A donor in a parabolic dot

The confinement has ω_x = 1, ω_y = 1 and ω_z = 0.5. In effective atomic units and without spin, H = ½p² + ½x² + ½y² + 0.125z² − 1/r. Enclose E, the lowest level with L_z = m = 0 and even parity under z → −z, in the 3D continuum.

Bounds, including intermediate ones, are rounded outwards (lower ones down, upper ones up), and each ε up to which W ≥ 0 is proved is rounded down. Gaps and percentages come from the printed numbers.

Expanded, H = H₀ − 1/r with H₀ = ½p² + ½ρ² + 0.125z², where ρ² = x² + y². Its transverse frequency is 1. Its spectrum in the sector starts at E₀ = 1 + 0.5·0.5 = 1.25.

Dropping the harmonic terms leaves the Coulomb level n = 1, so E ≥ −1/2. Giving 0.335p² to the attraction puts its level n = 1 at −0.5/0.67. Then H₀ − 0.335p² starts at 1.25·√0.33 ≥ 0.718. Together, E ≥ −0.029. From above, the trial function e^(−λr) with nℓ = 1s has ⟨H⟩ = 0.5λ² − λ + 1.125/λ², and λ = 1.6 gives E ≤ 0.120.

To prove E ≥ ε, show that H − ε has no negative eigenvalue. For a share t of the kinetic energy, write H − ε = [t(p² + λ²)/2 − 1/r] + W. The bracket is diagonal in the Sturmians, which are Coulomb functions with the common exponent λ and ⟨1/r⟩ = 1. Its entries are tλn − 1, with n = radial nodes + ℓ + 1, so only the first few are negative. If W ≥ 0, then W ≥ WP(PWP)⁻¹PW for any projector P (Aronszajn), and with P on a few Sturmians that leaves a finite matrix. For one function φ, with w = ⟨s, Wφ⟩ on each Sturmian s, the determinant changes sign, so that one negative eigenvalue is lifted, if ⟨φ, Wφ⟩ + Σw²/(tλn − 1) < 0. Sturmians left out of a table have w = 0.

Take t = 0.5156, λ = 1.8 and ε = 0.034. Then H₀ − 0.2578p² starts at 1.25·√0.4844 ≥ 0.86998. That is at least ε + tλ²/2 = 0.869272, so W ≥ 0. For the single Sturmian φ with nℓ = 1s,
  Wφ = [0.87192/r − 1.654 + ½ρ² + 0.125z²]φ.
The table has each operator's element between s and φ at λ = 1. By scaling, w is their sum with the weights −1.654/1.8 ≈ −0.91889, 0.5/1.8³ ≈ 0.085734 and 0.125/1.8³ ≈ 0.021433, plus 0.87192 for s = φ.
s (nℓ) | overlap | ρ² | z² | w | tλn − 1 | w²/(tλn − 1)
1s | 1 | 2 | 1 | 0.1459 | −0.07192 | −0.2960
2s | −√2/2 | −3√2 | −3√2/2 | 0.2405 | 0.85616 | 0.06756
3s | 0 | 2√3 | √3 | 0.3341 | 1.78424 | 0.06256
3d | 0 | −√6 | √6 | −0.1575 | 1.78424 | 0.01390
4s | 0 | −1 | −1/2 | −0.09645 | 2.71232 | 0.003430
4d | 0 | 1 | −1 | 0.06430 | 2.71232 | 0.001524
The last column and ⟨φ, Wφ⟩ = 0.1459 add up to −0.0011 < 0. That lifts the bracket's only negative entry, so E ≥ 0.034.

Now P takes all Sturmians with n ≤ N. The upper bound is Rayleigh–Ritz's in the same shells, with its own λ, and both are checked in interval arithmetic.
N | functions | λ | t | lower | upper | gap/binding | seconds, given λ
1 | 1 | 1.9 | 0.48 | 0.0349 | 0.120 | 0.070 | 0.008
2 | 2 | 2.5 | 0.318 | 0.0374 | 0.065 | 0.023 | 0.009
3 | 4 | 2 | 0.4452 | 0.04047 | 0.0456 | 0.0042 | 0.01
5 | 9 | 3 | 0.234 | 0.040911 | 0.04129 | 3.1e-4 | 0.01
7 | 16 | 2.5 | 0.3173 | 0.040987 | 0.0410203 | 2.8e-5 | 0.02
10 | 30 | 2.5 | 0.3173 | 0.0410091 | 0.04101121 | 1.7e-6 | 0.02
14 | 56 | 4 | 0.13 | 0.0410110667 | 0.0410110683 | 1.3e-9 | 0.01
The binding energy obeys 1.2089889317 ≤ E₀ − E ≤ 1.2089889333, and relative gaps use its lower end. The earlier lower bounds fall short of the best upper one by 45% (free atom), 5.8% (shared kinetic energy) and 0.58% (one-function projection).

Perturbation theory from −1/2 adds 1.125 at first order, and −1161/256 (ℓ = 0) and −0.46875 (ℓ = 2) at second order. Its total, −4.38, is below the best lower bound by 366% of the binding energy.

Keeping only the lowest angular momenta, at N = 7 and the same λ, with t searched afresh:
max ℓ | its weight in ψ at N = 14 (uncertified) | lower | upper
0 | 0.9935 | 0.0405 | 0.055
2 | 0.0064 | 0.040983 | 0.04128
4 | 7.3e-5 | 0.040987 | 0.041025

At N = 7 and λ = 2.5, a small t leaves more Sturmians with tλn < 1, and a large t makes W ≥ 0 fail sooner:
t | 1/(tλ) | W ≥ 0 is proved up to ε = | lower
0.03 | 13.3 | 1.137 | none found
0.08 | 5.00 | 0.948 | 0.04006
0.2 | 2.00 | 0.493 | 0.04085
0.3173 | 1.26 | 0.041 | 0.040987
0.63 | 0.635 | −1.209 | −1.21

The best Ritz function's moments (uncertified), with the first trial's in brackets, are ⟨1/r⟩ ≈ 1.46 (1.60), ⟨ρ²⟩ ≈ 0.661 (0.781) and ⟨z²⟩ ≈ 0.447 (0.391).

Other levels, bounded the same way:
sector | level | lower | upper | level − E ≥ | ≤
m = 0, odd in z | 1 | 1.1032 | 1.1034 | 1.0621 | 1.0624
m = 1, even in z | 1 | 1.5117 | 1.5118 | 1.4706 | 1.4708
m = 1, odd in z | 1 | 2.2217 | 2.2218 | 2.1806 | 2.1808

The sector's lowest level of H + gρ² is concave in g, and its slope is the mean ⟨ρ²⟩. So the chords between lower bounds at ±g and E ≤ 0.0410110683 enclose that mean.
g | lower at g | lower at −g | mean ≥ | ≤
0.1 | 0.1049590405 | −0.0276190897 | 0.639 | 0.687
0.01 | 0.0475981222 | 0.0343775820 | 0.6587 | 0.6634
0.002 | 0.0423321566 | 0.0396881199 | 0.66054 | 0.66148